Certified bond orders and charges of a C₁₂H₁₂ non-Kekulé diradical with one pentagon in the Hubbard model

The molecule is C₁₂H₁₂, with the SMILES [CH2]C(=CC=C)C([CH2])=C1C=CC=C1. Its 12 carbons, numbered in that order, have one π orbital each, and the 12 bonds are 1–2–3–4–5, 6–7, 8–9–10–11–12, 2–6, 6–8 and 8–12. The Hamiltonian is H = −t Σ hᵢⱼ + U Σ nᵢ↑nᵢ↓, where hᵢⱼ = Σσ (c†ᵢσ cⱼσ + h.c.) hops along a bond. Here t = 1 and U = 6, so energies are in units of t.

Consider the lowest state of this finite lattice model with 12 π electrons and total spin S = Sᶻ = 0, or the equal mixture if there are several. We bound its expectation values of 12 local operators X, such as h₉,₁₀, n₉, n₇↑n₇↓ and S₉·S₁₀. A bond's order is ⟨hᵢⱼ⟩/2.

Bounds are rounded outwards (lower ones down, upper ones up, after a tiny safety margin that can shift even round values). Ratios and percentages come from the printed numbers.

The Hückel levels are −2.281, −1.863, −1.352, −0.864, −0.618, −0.402, 0, 0.677, 1.195, 1.618, 1.687 and 2.204, so 12 free electrons close a shell below a gap of 0.402. Atom by atom, the frontier orbitals are (0.19, 0.08, 0.09, −0.04, −0.10, −0.24, −0.60, 0.43, 0.21, −0.35, −0.35, 0.21) at −0.402 and (0.58, 0, −0.58, 0, 0.58, 0, 0, 0, 0, 0, 0, 0) at 0. A Lanczos vector of spin 0 over 853,776 determinants shows that the lowest singlet has ⟨H⟩ ≤ −4.7832, against −3.5821 for the best determinant found, a correlation energy of 1.2011. So that singlet's ⟨X⟩ lies between the least and greatest values over all moments that obey its ceiling on ⟨H⟩, make ⟨A†B⟩ a positive semidefinite matrix, and have ⟨A†Z⟩ = 0 for Z = Σnᵢ − 12 and the total Sᶻ and S⁺. They are also invariant under spin rotations and the symmetry (9↔12, 10↔11). A and B run over 1, cᵢσ, nᵢ, nᵢ↑nᵢ↓, cᵢ↑cᵢ↓ and the spins Sᵢ and the families below, together with adjoints, spin-rotated images and i ↔ j.

level | added | moments | ⟨H⟩ ≥ | room under the ceiling | room/correlation energy | seconds for all X
1 | nᵢ↓cᵢ↑ on the 12 atoms | 496 | −6.2388 | 1.4556 | 121% | 3.5
2 | Sᶻᵢcⱼ↑ + S⁻ᵢcⱼ↓ on the 12 bonds | 985 | −5.4025 | 0.6193 | 52% | 14
3 | Sᶻᵢcₖ↑ + S⁻ᵢcₖ↓ on the 15 pairs i, k two bonds apart | 1957 | −5.1054 | 0.3222 | 27% | 84
4 | stationarity conditions, ⟨[H, A†B]⟩ = 0, true of any eigenstate, for A and B of the form cᵢ↑ or nᵢ↓cᵢ↑ | 2090 | −5.1035 | 0.3203 | 27% | 170

Each end of each interval on ⟨X⟩ has its own verified certificate.

X | free electrons | level 1 | level 2 | level 3 | level 4 | symmetry-averaged trial state
h₁₂ | 1.463 | [−0.72, 1.94] | [−0.20, 1.73] | [0.042, 1.538] | [0.102, 1.329] | 0.858
h₂₃ | 1.073 | [−0.73, 1.87] | [−0.23, 1.64] | [0.026, 1.467] | [0.073, 1.344] | 0.696
h₂₆ | 0.733 | [−0.73, 1.80] | [−0.27, 1.50] | [−0.049, 1.263] | [0.014, 1.212] | 0.544
h₉,₁₀ | 1.337 | [−0.24, 1.76] | [0.06, 1.54] | [0.217, 1.392] | [0.236, 1.381] | 1.010
h₁₀,₁₁ | 1.255 | [−0.72, 1.92] | [−0.24, 1.69] | [−0.045, 1.473] | [−0.002, 1.431] | 0.408
h₉,₁₀ − h₁₀,₁₁ | 0.082 | [−1.81, 1.93] | [−1.39, 1.44] | [−1.099, 1.183] | [−1.033, 1.101] | 0.602
n₈ | 1.167 | [0.52, 1.48] | [0.71, 1.30] | [0.802, 1.198] | [0.891, 1.115] | 0.993
n₉ | 1.189 | [0.72, 1.29] | [0.83, 1.18] | [0.880, 1.125] | [0.936, 1.067] | 1.006
n₆↑n₆↓ | 0.243 | [−0.01, 0.49] | [−0.01, 0.32] | [0.003, 0.233] | [0.025, 0.188] | 0.075
n₇↑n₇↓ | 0.309 | [−0.01, 0.45] | [−0.01, 0.27] | [−0.001, 0.188] | [0.004, 0.152] | 0.035
S₉·S₁₀ | −0.168 | [−0.75, 0.75] | [−0.71, 0.18] | [−0.678, 0.052] | [−0.673, 0.050] | −0.566
S₁₀·S₁₁ | −0.148 | [−0.75, 0.75] | [−0.73, 0.25] | [−0.693, 0.215] | [−0.681, 0.214] | −0.079

Level 2 proves that the interaction lowers ⟨n₇↑n₇↓⟩. No level proves that bond 9–10 has a higher order than 10–11 or that the interaction lowers ⟨S₉·S₁₀⟩, as in the trial state. Subtracting level 4's intervals of h₉,₁₀ and h₁₀,₁₁ would give [−1.195, 1.383], 1.21 times as wide as bounding the difference itself. Stationarity narrows the intervals by 1% for S₉·S₁₀ up to 47% for n₉.

A worse trial state raises the ceiling. At level 3 the interval for h₁₀,₁₁ then grows like this:

ceiling raised by | room | interval | width/√room
0 | 0.3222 | [−0.045, 1.473] | 2.7
0.3 | 0.6222 | [−0.266, 1.701] | 2.5
1 | 1.3222 | [−0.662, 1.930] | 2.3
5 | 5.3222 | [−1.947, 2.001] | 1.7

From the first row to the third, the width goes as the room to the power 0.38.